Barta's bound for the Heisenberg model on an 18-site fragment of the body-centred cubic lattice

For 18 spins 1/2, H = Σ Sᵢ·Sⱼ over 28 bonds: 1–2, 1–3, 2–4, 2–5, 3–5, 3–6, 4–7, 4–9, 5–7, 5–8, 5–9, 5–10, 6–8, 6–10, 7–11, 7–12, 8–12, 9–13, 10–13, 10–14, 11–15, 11–16, 12–15, 12–16, 13–17, 13–18, 14–17, 14–18. Bound the lowest energy E with total Sᶻ = 1, and the step from E to the lowest energy with Sᶻ = 2.

Bounds are rounded outwards (lower ones down, upper ones up) unless marked “about”. Errors and the step's range come from the printed bounds.

Rotating the sublattice {1,4,5,6,11,12,13,14} by π about z (Marshall) makes every exchange element −1/2, so E ≥ min Hψ/ψ for any ψ > 0 on the 43,758 configurations with 8 spins down. By Lieb–Mattis the ground state has spin (10 − 8)/2 = 1, so E is its energy. If a counts antiparallel bonds, ψ = 1 has Hψ/ψ = 7 − a. As a is at most 28 and averages 28×2×8×10/(18×17) = 2240/153, −21 ≤ E ≤ −7.640.

Take ψ = tᵃ with t = 1.24. Exchanging an antiparallel bond's spins adds −½t^(the change in a) to the diagonal energy. The worst configuration at 11 of the 22 values of a:
a | configurations | down spins of the worst | Hψ/ψ
28 | 1 | {1,4,5,6,11,12,13,14} | −7 − ½(6t⁻³ + 8t⁻⁴ + 6t⁻⁵ + 2t⁻⁶ + 4t⁻⁷ + 2t⁻⁸) ≥ −12.187
24 | 22 | {1,4,5,8,11,12,13,14} | −5 − ½(t⁴ + t⁻¹ + 2t⁻² + 7t⁻³ + 7t⁻⁴ + 5t⁻⁵ + t⁻⁶) ≥ −11.543
22 | 138 | {2,3,4,6,11,12,13,14} | −4 − ½(2t³ + 2 + 4t⁻¹ + 8t⁻³ + 6t⁻⁴) ≥ −11.887
20 | 724 | {1,4,6,7,11,12,13,14} | −3 − ½(t⁸ + 2 + 5t⁻¹ + 4t⁻² + 5t⁻³ + 3t⁻⁴) ≥ −12.058
18 | 2522 | {1,4,6,9…13} | −2 − ½(t⁵ + t⁴ + t³ + 2t² + 3 + 3t⁻¹ + 4t⁻³ + 3t⁻⁴) ≥ −11.532
16 | 5745 | {2,3,5,9,10,14,15,16} | −1 − ½(t⁶ + t⁵ + t² + 4t + 5 + 4t⁻¹) ≥ −11.646
14 | 7624 | {3,5,7,9,10,11,14,15} | −½(2t⁵ + t³ + 3t² + 6t + 2) ≥ −10.912
12 | 3817 | {3,5,6,7,9,10,11,13} | 1 − ½(2t⁵ + t⁴ + 2t³ + 4t² + 3t) ≥ −9.956
10 | 1080 | {3,5,6,8,9,10,13,15} | 2 − ½(t⁶ + 2t⁵ + t⁴ + 2t³ + 2t² + t + 1) ≥ −8.496
8 | 197 | {2,4,5,7,8,9,12,15} | 3 − ½(t⁶ + 2t⁵ + 2t⁴ + 2t³ + t) ≥ −6.641
6 | 16 | {1,3,6,8,11,12,15,16} | 4 − ½(3t⁵ + t⁴ + 2t³) ≥ −3.487
The other values of a give at least −11.822, so E ≥ −12.187. Raising t worsens the row a = 20, and lowering it a = 28. Numerically, those values of a hold 10% and 13% of the true state's weight.

For comparison, H is the sum of the stars of 2, 3, 4 and 6 bonds around {1,4,5,6,11,12,13,14}, with the minima −(2 + 2)/4, −(3 + 2)/4, −(4 + 2)/4 and −(6 + 2)/4, so E ≥ −1 − 4×1.25 − 2×1.5 − 2 = −11.

The eigenvector certifies −10.28056 ≤ E ≤ −10.28055. Barta's and Rayleigh's bounds, each optimized, with parameters counted after symmetry and errors relative to that upper end:
  tᵃ (1 parameter, 0.1 s): −12.102 (18%) and −9.654 (6.1%)
  a factor per bond and site (20 parameters, 0.5 s): −11.076 (7.7%) and −9.887 (3.8%)
  + pairs at distance 2 (41 parameters, 2 s): −10.829 (5.3%) and −10.165 (1.1%)
  + all pairs (64 parameters, 4 s): −10.685 (3.9%) and −10.200 (0.78%)
Rayleigh's best t is about 1.361, and at its unrounded value Barta's bound is about −14.7.

With 7 spins down, such functions give [−9.993, −9.447]. So by them alone the step lies between −9.993 + 10.2 = 0.207 and −9.447 + 10.685 = 1.238. That sector's eigenvector certifies [−9.50036, −9.50035], and the two eigenvectors narrow the difference to [0.78019, 0.78021].